Heat-bath dynamics of a solid-on-solid interface between two walls

Each site of an infinite chain has a height from 0 to 3. There may be no step of size 2 and no step of size 3. A configuration's weight has a factor 4 for each site of height 0. At rate 1 each site is redrawn given all the others. Bound the generator's gap Δ in equilibrium.

All bounds are rounded outwards (lower ones down, upper ones up). The percentage width comes from the printed bounds.

Minus the generator is H = Σhᵢ, with projectors hᵢ = 1 − (conditional average over site i). In each context, with a dot for that site, the odds of 0:1:2:3 are
4:1:0:0 in 0·0 0·1 1·0
4:1:1:0 in 1·1
0:1:1:0 in 1·2 2·1
0:1:1:1 in 2·2
0:0:1:1 in 2·3 3·2 3·3
Elsewhere its value is forced.
The moves connect all fillings of 3 or more sites, so only constants are invariant.

H² is H plus anticommutators, and only nearby ones can be negative. They obey {hᵢ,hⱼ} ≥ −c(hᵢ + hⱼ), with c the largest canonical correlation below 1 between the two sites, given the rest. The leading cases, one for each nonzero value:
context | joint weights | c²
0··1 | [[16,4,0,0], [4,1,1,0], [0,0,0,0], [0,0,0,0]] | 2/15
0··2 | [[0,4,0,0], [0,1,1,0], [0,0,0,0], [0,0,0,0]] | 4²/(4·2·5·1) = 2/5
1··1 | [[16,4,0,0], [4,1,1,0], [0,1,1,0], [0,0,0,0]] | 225x² − 79x + 1 = 0, x = 0.338
1··2 | [[0,4,0,0], [0,1,1,0], [0,1,1,1], [0,0,0,0]] | 18x² − 10x + 1 = 0, x = (5 + √7)/18
1··3 | [[0,0,0,0], [0,0,1,0], [0,0,1,1], [0,0,0,0]] | 1²/(1·2·2·1) = 1/4
2··3 | [[0,0,0,0], [0,0,1,0], [0,0,1,1], [0,0,1,1]] | 1/6
So c ≤ 0.652: H² ≥ (1 − 2c)H has coefficient −0.304 and fails.

The transfer matrix on 0, 1, 2, 3 is [[4,1,0,0], [4,1,1,0], [0,1,1,1], [0,0,1,1]]. From x⁴ − 7x³ + 9x² + 5x − 4 = 0 its top eigenvalue is 5.055, with left vector (1, 0.2637, 0.06925, 0.01708) and right (1, 1.055, 0.2770, 0.06831). Unrounded, these give P(00) = 0.60942, P(01) = 0.16070, P(10) = 0.16070, P(11) = 0.04238, P(12) = 0.01113, P(21) = 0.01113, P(22) = 0.00292, P(23) = 0.00072, P(32) = 0.00072, P(33) = 0.00018.

Upper bounds. A test function Σₓe^(ikx)uₓ gives Δ ≤ f/S, its Dirichlet form over its variance, per site. Below, [w] is 1 where the string w occurs and 0 elsewhere. For u = [3] at k = 0, f sums probability × rate × |change|² over one direction of each move that contributes: 2(3→1)2 0.00057809 × 1/3 × 1; 2(3→2)2 0.00057809 × 1/3 × 1; 2(3→2)3 0.00014257 × 1/2 × 1; 3(3→2) 0.00017773 × 1/2 × 1. S is the Fourier sum of the covariances at all distances, and both come from unrounded values. The best few distinct bounds from each length of string, with k the best multiple of π/2 or π/3 for each u:
u | mean | covariance at distance 0, 1, … | k | S | f | Δ ≤
height | 0.246 | 0.221, 0.0481, 0.0214 | 0 | 0.389 | 0.180 | 0.463
[2] | 0.0148 | 0.0146, 0.00270, 0.00152 | 0 | 0.02505 | 0.009733 | 0.389
[3] | 0.000898 | 0.000898, 0.000177, 0.0000695 | 0 | 0.001485 | 0.0005455 | 0.368
[0] − [2] | 0.755 | 0.214, 0.0418, 0.0173 | 0 | 0.35595 | 0.17941 | 0.505
[12] | 0.0111 | 0.0110, −0.000124, 0.000312 | 0 | 0.01158 | 0.007372 | 0.637
[23] | 0.000721 | 0.000720, −5.19×10⁻⁷, 0.0000277 | 0 | 0.000813 | 0.000403 | 0.496
Optimizing u on 2, 3, 4, 5 sites (6, 16, 42, 110 parameters, 0.07 s) gives Δ ≤ 0.207, 0.170, 0.157, 0.152 at k = 0.

Lower bounds. Let εₘ be the least nonzero level of m consecutive terms with the worst fixed boundary. Terms more than 1 apart commute, so their products are ≥ 0, and ‖h‖ ≤ 1. Squaring the block and adding its translates, as Knabe did, then gives Δ ≥ (mεₘ − 1)/(m − 1), which no length below makes positive. A semidefinite program also finds a γ for which H² − γH splits into positive m-term pieces and positive distant products, so Δ ≥ γ.
m | largest matrix | εₘ ≥ | that boundary | unknowns in the program | γ | seconds
2 | 7 | 0.3482 | 1…2 | 14 | fails (≈ −0.26) | 0.03
3 | 18 | 0.1746 | 1…2 | 136 | fails (≈ −0.11) | 0.06
4 | 46 | 0.1076 | 2…2 | 1038 | 0.00933 | 0.7
5 | 119 | 0.0816 | 2…2 | 7392 | 0.0524 | 54
6 | 309 | 0.0733 | 2…2 | – | not run | 0.2

So 0.0524 ≤ Δ ≤ 0.152, a width of 66% of the upper bound.